Sums of squares for a spin-½ chain with XXZ, ZXX, XX and X terms

Each site n ∈ ℤ has a spin ½, with Pauli matrices Xₙ, Yₙ, Zₙ, and

H = Σₙ [−XₙXₙ₊₁Zₙ₊₂ − ZₙXₙ₊₁Xₙ₊₂ − 2 XₙXₙ₊₁ − 0.5 Xₙ].

Bound the ground-state energy per site, e, by writing H as a constant plus squares.

Bounds are rounded outwards (lower ones down, upper ones up). Gaps come from the printed numbers.

Term by term, e ≥ −4.5. Anticommuting terms do better, with a term shared among its translates where that helps: (−0.5X₁X₂Z₃ − 0.5X₂X₃Z₄ − 2X₃X₄)² = 4.5 and (−(1/3)Z₁X₂X₃ − (1/3)Z₂X₃X₄ − (1/3)Z₃X₄X₅)² = 1/3, which leaves −0.5X₁, so e ≥ −0.5 − √4.5 − √(1/3) ≥ −3.199.

A square A†A has a nonnegative mean, and a Pauli string's lies in [−1, 1]. Write ≃ for equality once summed over translates.
A = 5 − 4X₃X₄ − 2X₁X₂Z₃ − 2X₂X₃Z₄ has A†A = 49 − 40X₃X₄ − 20X₁X₂Z₃ − 20X₂X₃Z₄ ≃ 49 − 40X₁X₂ − 40X₁X₂Z₃.
B = 5 − 4X₁X₂ − 2Z₁X₂X₃ − 2Z₂X₃X₄ has B†B = 49 − 40X₁X₂ − 20Z₁X₂X₃ − 20Z₂X₃X₄ ≃ 49 − 40X₁X₂ − 40Z₁X₂X₃.
The summand of H is then ≃ 0.025 A†A + 0.025 B†B − 2.45 − 0.5 X₁, so e ≥ −2.45 − 0.5 = −2.95.

A better choice:
C = 11 − 9X₃X₄ − 4X₁X₂Z₃ − 4X₂X₃Z₄ has C†C = 234 − 198X₃X₄ − 88X₁X₂Z₃ − 88X₂X₃Z₄ ≃ 234 − 198X₁X₂ − 176X₁X₂Z₃.
D = 10 − 10X₁ + X₁X₂ − 4Z₁X₂X₃ has D†D = 217 − 200X₁ − 20X₂ + 20X₁X₂ − 80Z₁X₂X₃ ≃ 217 − 220X₁ + 20X₁X₂ − 80Z₁X₂X₃.
E = 11 − 9X₁X₂ − 4Z₁X₂X₃ − 4Z₂X₃X₄ has E†E = 234 − 198X₁X₂ − 88Z₁X₂X₃ − 88Z₂X₃X₄ ≃ 234 − 198X₁X₂ − 176Z₁X₂X₃.
The summand of H is then ≃ 0.00568 C†C + 0.00227 D†D + 0.00465 E†E − 2.90981 − 0.0006 X₁ − 0.00006 X₁X₂ − 0.00032 X₁X₂Z₃, so e ≥ −2.90981 − 0.0006 − 0.00006 − 0.00032 = −2.91079.

Matrix-product states of bond dimension χ give e ≤ −2.8640 (χ = 2), −2.870364 (χ = 4) and −2.870368 (χ = 8 to 32). From its unrounded means, the best has ⟨C†C⟩ = 3.4, ⟨D†D⟩ = 2.2 and ⟨E†E⟩ = 3.4. With their weights these contribute 0.0193 + 0.0050 + 0.0158 = 0.0401 to its excess of about 0.0404 over −2.91079, and the leftover strings the rest. The best product state found has −2.843611, which puts the correlation energy at about 0.026757. Gaps to −2.870368 below are fractions of that.

A semidefinite program finds the best squares built from all strings, of limited length, in a window of sites, with leftover terms of H bounded by their size:

most factors | most sites spanned | window | strings | e ≥ | gap | time
1 | 1 | 4 | 13 | −4.5 | 61× | 0.02 s
1 | 1 | 12 | 37 | −4.5 | 61× | 0.03 s
2 | 2 | 4 | 40 | −2.895 | 92% | 0.04 s
2 | 2 | 10 | 112 | −2.8739 | 13% | 0.4 s
2 | 3 | 6 | 100 | −2.87092 | 2.1% | 0.2 s
3 | 3 | 4 | 112 | −2.895 | 92% | 0.1 s
3 | 3 | 6 | 208 | −2.87083 | 1.7% | 2 s
2 | 3 | 10 | 184 | −2.870434 | 0.25% | 2 s

So −2.870434 ≤ e ≤ −2.870368. The lower bound comes from the row (2, 3, 10), by a separate certificate that is not printed. The row (2, 3, 6) falls from −2.87092 to −2.87102 when the squares may not use Yₙ anywhere, −2.87101 without Zₙ, −2.87099 without XₙYₙ₊₁, −2.87099 without YₙXₙ₊₁, −2.87098 without XₙZₙ₊₁, −2.87098 without ZₙXₙ₊₁, −2.87098 without Xₙ and −2.87097 without XₙXₙ₊₁. Other strings, which it uses no more than these, were not tested.

uncertified mean | best row's optimum | trial state
XₙXₙ₊₁Zₙ₊₂ | 0.319 | 0.319
ZₙXₙ₊₁Xₙ₊₂ | 0.319 | 0.319
XₙXₙ₊₁ | 0.881 | 0.881
Xₙ | 0.941 | 0.941